Closed-form bounds for a C₂₂H₁₆ hydrocarbon with four hexagons in the Hubbard model

The molecule is C₂₂H₁₆, with the SMILES C=Cc1ccc(-c2ccc3cc4ccccc4cc3c2)cc1. Its 22 carbons, numbered in that order, have one π orbital each, and the 25 bonds are 1–2–…–20, 21–22, 3–22, 6–21, 7–20, 10–19 and 12–17. The Hamiltonian is H = −t Σ hᵢⱼ + U Σ nᵢ↑nᵢ↓, where hᵢⱼ = Σσ (c†ᵢσ cⱼσ + h.c.) hops along a bond. Here t = 1 and U = 2.4, so energies are in units of t.

We bracket E₀, the lowest energy of this finite lattice model with 22 π electrons, from the bond graph and its spectrum. Working figures are rounded, while bounds come from interval arithmetic.

Bounds are rounded outwards (lower ones down, upper ones up), and working figures to the nearest. Gaps and percentages come from the printed bounds, and a percentage after “at least” is rounded down.

The graph is bipartite, with the 11 atoms 1, 3, 5, 7, 9, 11, 13, 15, 17, 19 and 21 on one sublattice and 11 on the other, so by Lieb's theorem the ground state has spin 0. Its adjacency matrix A has no zero eigenvalues, and the eigenvalues are ±x, where y = x² solves y¹¹ − 25y¹⁰ + 265y⁹ − … − 64 = 0. So x = 2.4486, 2.2468, 2, 1.6655, 1.4142, 1.2822, 1 (three times), 0.6244 and 0.3856. Dropping the repulsion gives E₀ ≥ −2Σx ≥ −30.135.

Langer and Mattis's bound splits H − 13.2 by spin, into two copies of Tσ + 0.6Σsᵢ(nᵢσ − ½), where Tσ is one spin's hopping and sᵢ = 2nᵢ,−σ − 1 = ±1 is conserved. With s the diagonal matrix of those signs, each is at least −½tr√(A² + 0.36 − 0.6(As + sA)). Changing sign on one sublattice reverses only the last term, so by concavity it can be dropped:
E₀ ≥ 13.2 − tr√(A² + 0.36) ≈ 13.2 − 2(2.5210 + 2.3255 + 2.0881 + 1.7703 + 1.5362 + 1.4156 + 3×1.1662 + 0.8660 + 0.7132) = −20.2690, and the certified bound is E₀ ≥ −20.269.

Counting closed walks avoids the eigenvalues. From tr A² = 50, Jensen's inequality gives E₀ ≥ 13.2 − 22√(25/11 + 0.36) ≥ −22.497. The graph has 25 bonds, 35 two-bond paths, 48 three-bond paths, seven three-armed stars and four 6-cycles, so tr A⁴ = 2×25 + 4×35 = 190 and tr A⁶ = 2×25 + 12×35 + 6×48 + 12×7 + 12×4 = 890. The Gauss rule with these moments of y = x² has nodes at the roots of y² − 6y + 5, 1.000 and 5.000, with weights 15.000 and 7.000. It can only overestimate √(y + 0.36), whose fourth derivative is negative, so E₀ ≥ −20.500, which recovers 90% of the 2.228 that Jensen lost.

For upper bounds, let the two spins fill the negative levels of −A with opposite staggered potentials ±Δ. At Δ = 0.4, with ω = √(x² + Δ²), each eigenvalue ±x contributes −x²/ω to the hopping energy and Δ/ω to the total staggered moment.

x | eigenvalues | ω | x²/ω | Δ/ω
2.4486 | 2 | 2.4811 | 2.4165 | 0.1612
2.2468 | 2 | 2.2821 | 2.2120 | 0.1753
2.0000 | 2 | 2.0396 | 1.9612 | 0.1961
1.6655 | 2 | 1.7129 | 1.6194 | 0.2335
1.4142 | 2 | 1.4697 | 1.3608 | 0.2722
1.2822 | 2 | 1.3431 | 1.2241 | 0.2978
1.0000 | 6 | 1.0770 | 0.9285 | 0.3714
0.6244 | 2 | 0.7415 | 0.5258 | 0.5394
0.3856 | 2 | 0.5556 | 0.2676 | 0.7199

The hopping energy is −28.7458, and the moment per atom is m = 0.33724. Each atom's double occupancy is (1 − mᵢ²)/4, and uneven moments only lower the total, so this spin-density wave's repulsion is at most 13.2(1 − m²) ≈ 11.6988, and E₀ ≤ −17.046. A self-consistent unrestricted determinant reaches −17.099, with |n↑ − n↓| = 0.60 (1), 0.47 (18), 0.46 (11), 0.45 (2), 0.43 (20), 0.39 (9), 0.38 (13, 16), 0.37 (8), 0.35 (4, 22), 0.34 (5, 14, 15, 21), 0.30 (7), 0.29 (3, 6), 0.27 (10) and 0.26 (12, 17, 19) on the atoms in brackets.

The free determinant Φ can also be mixed with Σ(nᵢ↑ − ½)(nᵢ↓ − ½)Φ. Φ's bond orders pᵢⱼ = (sign A)ᵢⱼ are 0.906 (1–2), 0.413 (2–3), 0.601 (3–4), 0.693 (4–5), 0.607 (5–6), 0.381 (6–7), 0.539 (7–8), 0.680 (7–20), 0.751 (8–9), 0.528 (9–10), 0.612 (10–11), 0.480 (10–19), 0.602 (11–12), 0.537 (12–13), 0.485 (12–17), 0.736 (13–14), 0.587 (14–15), 0.737 (15–16), 0.535 (16–17), 0.606 (17–18), 0.602 (18–19) and 0.547 (19–20) up to symmetry. Before rounding, they have Σp⁴ = 4.1333 over all pairs and Σp³ = 6.0456 over bonds. By Wick's theorem the new state has norm² v = (22 + 2×4.1333)/16 = 1.8917, and lies (30.1346 + 2×6.0456)/(4v) = 5.5804 above Φ. This two-state mixture has about −16.9346 + 2.7902 − √(2.7902² + 5.76v), and gives E₀ ≤ −18.466.

With the two-state mixture, −20.269 ≤ E₀ ≤ −18.466, a gap of 9.8% of that state's binding energy from separate atoms. A matrix-product state of bond dimension 200 reaches −19.089, so at least 34% of that gap is on the upper side. Redoing the closed-form constructions at other U, with Δ retuned (to 0, the free determinant, for U ≤ 2), gives:

U | E₀ ≥ | ≤ spin-density wave | ≤ two-state mixture | gap to the best of these
0.5 | −27.550 | −27.384 | −27.467 | 0.30%
1 | −25.278 | −24.634 | −24.955 | 1.3%
2 | −21.526 | −19.134 | −20.262 | 6.2%
4 | −16.269 | −11.487 | −11.512 | 41%
8 | −10.533 | −6.107 | 5.305 | 72%
16 | −5.925 | −3.106 | 38.474 | 91%